A one-dimensional complex A₂BC with contact forces

The real line holds two bosons A of mass 4 and charge −1, one particle B of mass 5 and charge 1 and one particle C of mass 4 and charge 1. H = Σpᵢ²/2mᵢ + Σgᵢⱼδ(xᵢ − xⱼ) over six pairs (ħ = 1), with the charges' products g(AA) = 1, g(AB) = −1, g(AC) = −1 and g(BC) = 1. Is A₂BC stable, and where is the bottom E of its spectrum?

Decimal bounds, including those on the margin of stability, are rounded outwards (lower ones down, upper ones up). Percentages come from the printed bounds.

A pair of reduced mass μ has the cusp exp(−κ|x|), with κ = −μg: κ(AA) = −1 × 2 = −2, κ(AB) = 1 × 20/9 = 20/9, κ(AC) = 1 × 2 = 2 and κ(BC) = −1 × 20/9 = −20/9. So AB is bound at −½ × 20/9 × 1 = −10/9 and AC is bound at −½ × 2 × 1 = −1.

Hall–Post: the internal kinetic energy is the sum of the pairs' relative ones with weights (mᵢ + mⱼ)/17, and each weight divides that pair's energy. Dropping the AA and BC repulsion leaves E ≥ −2 × (10/9)/(9/17) − 2 × 1/(8/17) = −2737/324 ≥ −8.4476.

Barta: E is at least the least Hψ/ψ of any positive ψ. The product ψ of the six cusps cancels every δ, and decays in each gap at the rate a = Σκ of the pairs spanning it. With vᵢ = −∂ᵢ ln ψ/mᵢ, the six orderings up to reflection have
ordering | a | v | Hψ/ψ = −Σ½mv²
AABC | 20/9, 76/9, 16/9 | −5/9, −14/9, 4/3, 4/9 | −50/81 − 392/81 − 40/9 − 32/81 = −278/27
AACB | 20/9, 76/9, 20/9 | −5/9, −14/9, 14/9, 4/9 | −50/81 − 392/81 − 392/81 − 40/81 = −874/81
ABAC | 20/9, 0, 16/9 | −5/9, 4/9, −4/9, 4/9 | −50/81 − 40/81 − 32/81 − 32/81 = −154/81
ABCA | 20/9, 0, 20/9 | −5/9, 4/9, −5/9, 5/9 | −50/81 − 40/81 − 50/81 − 50/81 = −190/81
ACAB | 20/9, 0, 20/9 | −5/9, 5/9, −5/9, 4/9 | −50/81 − 50/81 − 50/81 − 40/81 = −190/81
BAAC | 20/9, 0, 16/9 | −4/9, 5/9, −4/9, 4/9 | −40/81 − 50/81 − 32/81 − 32/81 = −154/81
The least value, in AACB, proves E ≥ −874/81 ≥ −10.7902. The rate between AB and AC is 0, so ψ is not normalizable and is no trial state.

The v need not be a gradient. Squaring ∂ᵢ + mᵢvᵢ proves E ≥ −max Σ½mv² whenever the separation speeds of two neighbours, before and after their exchange, add up to at least −2g: −2 for AA, 2 for AB, 2 for AC and −2 for BC. The optimum rounds to this, with v reversed and negated in mirror images.
ordering | v | Σ½mv²
AABC | 0, −0.96, 0.77, 0 | 3.32545
AACB | 0, −0.91, 0.91, 0 | 3.3124
ABAC | −0.91, −0.11, 0.16, 0.9 | 3.35765
ABCA | −0.76, 0.46, −0.54, 0.72 | 3.3042
ACAB | −0.91, −0.15, 0.03, 0.81 | 3.34325
BAAC | −0.67, 0.53, −0.47, 0.77 | 3.31165
In ABCA, for instance, AB has 1.22 + 0.78 = 2 with BACA, BC has −1 − 1 = −2 with ACBA and CA has 1.26 + 0.74 = 2 with ABAC. Hence E ≥ −3.35765.

For an upper bound, let the rate in a gap depend freely on the two groups that it separates: a = 2.8 for A–ABC, 3 for B–A₂C, 2.6 for C–A₂B, 7.1 for A₂–BC and 1.7 for AB–AC.
ordering | probability | v | Σ½mv² | contacts Σga
AABC | 0.0573 | −0.7, −1.075, 0.9, 0.65 | 6.161 | 2.8 − 7.1 + 2.6 = −1.7
AACB | 0.0497 | −0.7, −1.075, 1.025, 0.6 | 6.293 | 2.8 − 7.1 + 3 = −1.3
ABAC | 0.2395 | −0.7, 0.22, −0.225, 0.65 | 2.047 | −2.8 − 1.7 − 2.6 = −7.1
ABCA | 0.2224 | −0.7, 0.22, −0.275, 0.7 | 2.232 | −2.8 + 1.7 − 2.8 = −3.9
ACAB | 0.2076 | −0.7, 0.275, −0.325, 0.6 | 2.243 | −2.8 − 1.7 − 3 = −7.5
BAAC | 0.2235 | −0.6, 0.325, −0.225, 0.65 | 2.058 | −3 + 1.7 − 2.6 = −3.9
The unrounded entries give E ≤ −2.5801, and sums of 3, 8 and 24 such functions, with identical particles told apart and then symmetrized, give −2.6234, −2.6979 and −2.7244 (0.86 s).

Against E ≤ −2.7244, relative gaps are 210% for Hall–Post, 296% for Barta and 22% for the unrounded v, whose bound is −3.3244 (9 ms). Dropping the AA repulsion lowers that to −4.173. Dropping the BC repulsion lowers that to −4.123. Uncertified, the optimum's multipliers (and the trial state) give probability 0.156 (0.237) to ABAC, 0.145 (0.216) to ACAB and 0.193 (0.196) to ABCA, the trial state's three likeliest orderings, while ⟨δ⟩ is 0.21 (0.66) for AA, 1.81 (1.76) for AB, 1.69 (1.62) for AC and 0.14 (0.65) for BC.

The same bound on the fragments gives thresholds of −19/9 for AB + AC, at least −1.9113 for A + ABC, at least −1.9060 for C + A₂B, at least −1.7778 for B + A₂C and 0 for A₂ + BC. So A₂BC is stable, by at least 0.6132 and at most 1.2133, against AB + AC.